Building the Kantorovich potential of four electrons on 11 sites of a triangular lattice

A finite lattice model has four electrons, at most one per site. Along two unit vectors at 60°, the sites are A (3,0), B (4,0), C (2,1), D (3,1), E (1,2), F (2,2), G (3,2), H (4,2), J (0,3), K (1,3), L (2,3):

     A B
    C D
   E F G H
  J K L

The softened Coulomb pair energy 300/√(r² + 9) is rounded to w = 95, 87, 83, 75, 71, 64 at squared distances r² = 1, 3, 4, 7, 9, 13. The mean occupations are ρ = A 0.2, B 0.15, C 0.5, D 0.6, E 0.4, F 0.8, G 0.5, H 0.1, J 0.1, K 0.3, L 0.35. A plan is a mixture of configurations (lists of occupied sites) with these means, and V is the least mean repulsion of any plan. No quantum state with these occupations has less.

The pair energies are
   B  C  D  E  F  G  H  J  K  L
A 95 95 95 83 87 83 75 71 75 75
B    87 95 75 83 87 83 64 71 75
C       95 95 95 87 75 83 87 83
D          87 95 95 87 75 83 87
E             95 83 71 95 95 87
F                95 83 87 95 95
G                   95 75 87 95
H                      64 75 87
J                         95 83
K                            95

Given any potential u on the sites, call a configuration's repulsion minus its sum of u its net energy. If c is the lowest of the 330 net energies, averaging gives V ≥ c + Σ u_i ρ_i. Start from the Hartree potential Σ_{j≠i} w_ij ρ_j, rounded: u = A 326, B 322, C 318, D 311, E 321, F 299, G 316, H 319, J 319, K 327, L 324. The lowest is AHJK, with c = 455 − 326 − 319 − 319 − 327 = −836, so V ≥ −836 + 1260 = 424.

If every lowest configuration has at most k electrons in a set S, but ρ(S) > k, raising u on S by δ gains δ(ρ(S) − k), until a fuller configuration ties. Each step scans many sets for an S with a large gain. It lists the configurations that are lowest, then one that ties with them soonest and its present net energy.
1. S = CDFGK has ρ = 2.7 but gets 1 from AHJK. ACHK has 2 there, at 482 − 326 − 318 − 319 − 327 = −808, so δ = 28. Now u = (326, 322, 346, 339, 321, 327, 344, 319, 319, 355, 324), c = −864, V ≥ 471.6.
2. S = ABCDEFGHL has ρ = 3.6 but gets at most 3 from ACHK, AHJK, BCHK. ACGH has 4 there, at 510 − 326 − 346 − 344 − 319 = −825, so δ = 39. Now u = (365, 361, 385, 378, 360, 366, 383, 358, 319, 355, 363), c = −981, V ≥ 495.
3. S = F has ρ = 0.8 but gets none from ACGH, ACHK, ACHL, BCHK. ACFH has 1 there, at 510 − 365 − 385 − 366 − 358 = −964, so δ = 17. Now u = (365, 361, 385, 378, 360, 383, 383, 358, 319, 355, 363), c = −981, V ≥ 508.6.
4. S = DEFJKL has ρ = 2.55 but gets at most 1 from ACFH, ACGH, ACHK, ACHL, BCFH, BCHK. BCFL has 2 there, at 518 − 361 − 385 − 383 − 363 = −974, so δ = 7. Now u = (365, 361, 385, 385, 367, 390, 383, 358, 326, 362, 370), c = −988, V ≥ 519.45.
5. S = DEFGJKL has ρ = 3.05 but gets at most 2 from ACFH, ACHK, ACHL, BCFH, BCFL, BCHK, CDFH, CDHK. BEFG has 3 there, at 518 − 361 − 367 − 390 − 383 = −983, so δ = 5. Now u = (365, 361, 385, 390, 372, 395, 388, 358, 331, 367, 375), c = −998, V ≥ 524.7.
6. S = ADFGJKL has ρ = 2.85 but gets 2 from BCFL, BEFG, CDFH, CDHK. CDFG has 3 there, at 562 − 385 − 390 − 395 − 388 = −996, so δ = 2. Now u = (367, 361, 385, 392, 372, 397, 390, 358, 333, 369, 377), c = −1002, V ≥ 526.4.
7. S = J has ρ = 0.1 but gets none from BCFL, BEFG, CDFG, CDFH, CDGK, CDGL, CDHK. BFGJ has 1 there, at 491 − 361 − 397 − 390 − 333 = −990, so δ = 12. Now u = (367, 361, 385, 392, 372, 397, 390, 358, 345, 369, 377), c = −1002, V ≥ 527.6.
8. S = ADEFKL has ρ = 2.65 but gets at most 2 from BCFL, BEFG, BFGJ, CDFG, CDFH, CDGJ, CDGK, CDGL, CDHK, DFGJ. AFGK has 3 there, at 522 − 367 − 397 − 390 − 369 = −1001, so δ = 1. Now u = (368, 361, 385, 393, 373, 398, 390, 358, 345, 370, 378), c = −1004, V ≥ 528.25.
9. S = CEFJK has ρ = 2.1 but gets at most 2 from AFGK, AFGL, AFHK, BCFL, BEFG, CDFG, CDFH, CDFL, CDGK, CDGL, CDHK, DEFG, DEFH, DFGJ. CFHK has 3 there, at 510 − 385 − 398 − 358 − 370 = −1001, so δ = 3. Now u = (368, 361, 388, 393, 376, 401, 390, 358, 348, 373, 378), c = −1010, V ≥ 528.55.
10. S = EJKL has ρ = 1.15 but gets at most 1 from AFGK, AFHK, BCFL, BEFG, CDFG, CDFH, CDFL, CDGK, CDHK, CFHK, DEFG, DEFH, DFGJ. AEGL has 2 there, at 506 − 368 − 376 − 390 − 378 = −1006, so δ = 4. Now u = (368, 361, 388, 393, 380, 401, 390, 358, 352, 377, 382), c = −1014, V ≥ 529.15.
11. S = ABCDEFJK has ρ = 3.05 but gets at most 3 from AEGL, AFGK, AFHK, BCFL, BEFG, BEFL, CDFL, CDGK, CDHK, CFHK, DEFG, DEFH, DFGJ. BDFK has 4 there, at 522 − 361 − 393 − 401 − 377 = −1010, so δ = 4. Now u = (372, 365, 392, 397, 384, 405, 390, 358, 356, 381, 382), c = −1026, V ≥ 529.35.
12. S = ACEJ has ρ = 1.2 but gets at most 1 from AFGK, AFHK, BCFL, BDFK, BEFG, BEFL, CDFL, CDGK, CDHK, CFHK, DEFG, DEFH, DFGJ. AEFG has 2 there, at 526 − 372 − 384 − 405 − 390 = −1025, so δ = 1. Now u = (373, 365, 393, 397, 385, 405, 390, 358, 357, 381, 382), c = −1027, V ≥ 529.55.
13. S = ABCDEFJK has ρ = 3.05 but gets 3 from 17 configurations. ADFK has 4 there, at 530 − 373 − 397 − 405 − 381 = −1026, so δ = 1. Now u = (374, 366, 394, 398, 386, 406, 390, 358, 358, 382, 382), c = −1030, V ≥ 529.6.

The lowest configurations can now be mixed into ρ, and such a plan attains the bound:
probability | configuration | repulsion | sum of u
0.2 | CDFL | 95 + 95 + 83 + 95 + 87 + 95 = 550 | 1580
0.15 | AEFG | 83 + 87 + 83 + 95 + 83 + 95 = 526 | 1556
0.15 | BEFL | 75 + 83 + 75 + 95 + 87 + 95 = 510 | 1540
0.15 | CDGK | 95 + 87 + 87 + 95 + 83 + 87 = 534 | 1564
0.1 | DFGJ | 95 + 95 + 75 + 95 + 87 + 75 = 522 | 1552
0.05 | AFGK | 87 + 83 + 75 + 95 + 95 + 87 = 522 | 1552
0.05 | CDFK | 95 + 95 + 87 + 95 + 83 + 95 = 550 | 1580
0.05 | CDHK | 95 + 75 + 87 + 87 + 83 + 75 = 502 | 1532
0.05 | CEFH | 95 + 95 + 75 + 95 + 71 + 83 = 514 | 1544
0.05 | DEFG | 87 + 95 + 95 + 95 + 83 + 95 = 550 | 1580
Hence V = 0.2·550 + 0.15·526 + 0.15·510 + 0.15·534 + 0.1·522 + 0.05·522 + 0.05·550 + 0.05·502 + 0.05·514 + 0.05·550 = 529.6, which is 99.77 below the mean field, Σ_{i<j} w_ij ρ_i ρ_j ≈ 629.37. Relative to that 99.77, the gap was 106% initially, 21% after step 3, 2.0% after step 7, 0.45% after step 10 and 0.050% after step 12.

Since c doesn't depend on ρ, the same u is a tangent bound for every other density:
charge moved | tangent bound | exact | an optimal plan
0.05 from C to F | 529.6 + 0.05·12 = 530.2 | 530.2 | 0.2 CDFL + 0.15 BEFL + 0.1 AEFG + 0.1 AFGK + 0.1 CDGK + 0.1 DEFG + 0.1 DFGJ + 0.05 CDFK + 0.05 CDHK + 0.05 CEFH
0.2 from L to H | 529.6 − 0.2·24 = 524.8 | 525 | 0.2 CDHK + 0.2 DEFG + 0.15 BCFL + 0.1 AEFG + 0.1 CEFH + 0.1 DFGJ + 0.05 ADFK + 0.05 AFGK + 0.05 CDFG
0.4 from G to L | 529.6 − 0.4·8 = 526.4 | 528 | 0.2 AEFL + 0.2 CDFL + 0.15 BEFL + 0.15 CDKL + 0.1 DFGJ + 0.05 CDFK + 0.05 CDHK + 0.05 CFHK + 0.05 DEFL
0.5 from G to K | 529.6 − 0.5·8 = 525.6 | 529 | 0.3 CDFK + 0.15 BEFK + 0.15 CDKL + 0.1 AEFL + 0.1 AFJL + 0.1 DEFK + 0.05 CFHK + 0.05 DEHK